Bound states of a network with seven attractive vertices and four leads

The wires are AB, AD, BE, CF, DG, GJ of length 1; BC, EH, HI, HJ of length 2. Half-infinite leads start at B (two of them), G and J. A continuous ψ has the energy ∫ψ′² + Σαψ(vertex)², with α = −1 at A, B, C, D, E, H and J; α = 0 at F, G and I. Count the levels λ = −κ² below the continuum, and bound them.

Bounds on λ and κ are rounded outwards (lower ones down, upper ones up), and for the supersolution κ coth κℓ is rounded down and κ/sinh κℓ up. Percentages and factors come from the printed bounds, and are rounded up.

For given vertex values, named after the vertices, the least energy is approached with ψ linear on the wires and nearly constant on the leads:

A² + 3B²/2 + C²/2 + D² + E²/2 + F² + 2G² + H²/2 + I²/2 + J²/2 − 2AB − 2AD − BC − 2BE − 2CF − 2DG − EH − 2GJ − HI − HJ
= (F − C)² − (1/2)(C + B)² + (1/2)(I − H)² + (A − B − D)² + (B − D − E)² − (D + E + G)² + (1/2)(E + 2G − H)² + (G + H − J)² − (3/2)(H − J/3)² − (1/3)J².

With four negative squares, there are exactly four negative levels.

Cutting every wire at its midpoint lowers all levels, and forcing ψ = 0 at a vertex's neighbours raises the lowest. Either way, each attractive vertex is left at the centre of a star, whose κ solves one equation.

vertex | cut star | pinned star
A, D | κ[2 tanh(κ/2)] = 1, κ ≤ 1.044 | unbound: Σ1/ℓ = 2 ≥ 1
B | κ[2 + 2 tanh(κ/2) + tanh(κ)] = 1, κ ≤ 0.369 | unbound: Σ1/ℓ = 5/2 ≥ 1
C, E | κ[tanh(κ/2) + tanh(κ)] = 1, κ ≤ 0.888 | unbound: Σ1/ℓ = 3/2 ≥ 1
H | κ[3 tanh(κ)] = 1, κ ≤ 0.612 | unbound: Σ1/ℓ = 3/2 ≥ 1
J | κ[1 + tanh(κ/2) + tanh(κ)] = 1, κ ≤ 0.562 | unbound: Σ1/ℓ = 3/2 ≥ 1

So λ₁ ≥ −1.09. No pinned star binds, though the network does.

For given vertex values, the least energy plus κ²∫ψ² is a quadratic form. Its matrix Q has the diagonal α + κ×(leads) + Σκ coth κℓ and the off-diagonals −κ/sinh κℓ. At κ = 0.72, (κ coth κℓ, κ/sinh κℓ) is (1.167, 0.919) for ℓ = 1; (0.805, 0.362) for ℓ = 2. Rounded down and applied to (50, 24, 38, 48, 28, 30, 19, 13, 6, 14), Q gives

A: 1.334×50 − 0.919×(24 + 48) = 0.532
B: 3.579×24 − 0.919×(50 + 28) − 0.362×38 = 0.458
C: 0.972×38 − 0.362×24 − 0.919×30 = 0.678
D: 1.334×48 − 0.919×(50 + 19) = 0.621
E: 0.972×28 − 0.919×24 − 0.362×13 = 0.454
F: 1.167×30 − 0.919×38 = 0.088
G: 3.054×19 − 0.919×(48 + 14) = 1.048
H: 1.415×13 − 0.362×(28 + 6 + 14) = 1.019
I: 0.805×6 − 0.362×13 = 0.124
J: 1.692×14 − 0.919×19 − 0.362×13 = 1.521

Such a positive vector with no negative row (a supersolution) makes Q positive semidefinite, so λ₁ ≥ −0.5184. In general Q has one negative pivot for each level below −κ². Take the pivots from A to J.

At κ = 0.709 they are 1.32, 2.90, 0.914, 0.536, 0.567, 0.182, 0.906, 0.964, 0.659, 0.062, and at 0.708 the negative one is J's −0.024, so −0.5027 ≤ λ₁ ≤ −0.5012.
At κ = 0.572 they are 1.21, 2.32, 0.737, 0.215, −0.127, 1.49, 0.848, 0.895, 0.517, 0.054, and at 0.571 the negative ones are E's −0.14 and J's −0.0010, so −0.3272 ≤ λ₂ ≤ −0.3260.
At κ = 0.388 they are 1.10, 1.61, 0.518, −0.347, 1.14, −0.284, 4.14, 0.394, 0.075, 0.013, and at 0.387 the negative ones are D's −0.35, F's −0.29 and J's −0.051, so −0.15055 ≤ λ₃ ≤ −0.14976.
At κ = 0.126 they are 1.01, 0.789, 0.206, −3.06, 0.543, −0.899, 1.51, −0.521, 0.980, 0.00050, and at 0.125 the negative ones are D's −3.1, F's −0.90, H's −0.53 and J's −0.0024, so −0.01588 ≤ λ₄ ≤ −0.01562.

Against those upper bounds, κ² of the deepest cut stars overstates the binding energies by at most a factor of 2.2, a factor of 3.4, a factor of 5.3 and a factor of 51, and the supersolution, with κ set just above the numerical ground state's, overstates the first by at most 3.5%.

With R the inverse of the zero-energy form's matrix, changing one α by −1/Rᵥᵥ makes that form singular, and a level passes through zero.

vertex | α | Rᵥᵥ | the count becomes
A | −1 | −1 | 3 for α ≥ 0
B | −1 | −1 | 3 for α ≥ 0
C | −1 | −3 | 3 for α ≥ −2/3
D | −1 | −1 | 3 for α ≥ 0
E | −1 | −3 | 3 for α ≥ −2/3
F | 0 | −2 | 3 for α ≥ 1/2
G | 0 | −1 | 3 for α ≥ 1
H | −1 | −1 | 3 for α ≥ 0
I | 0 | 1 | 5 for α < −1
J | −1 | −3 | 3 for α ≥ −2/3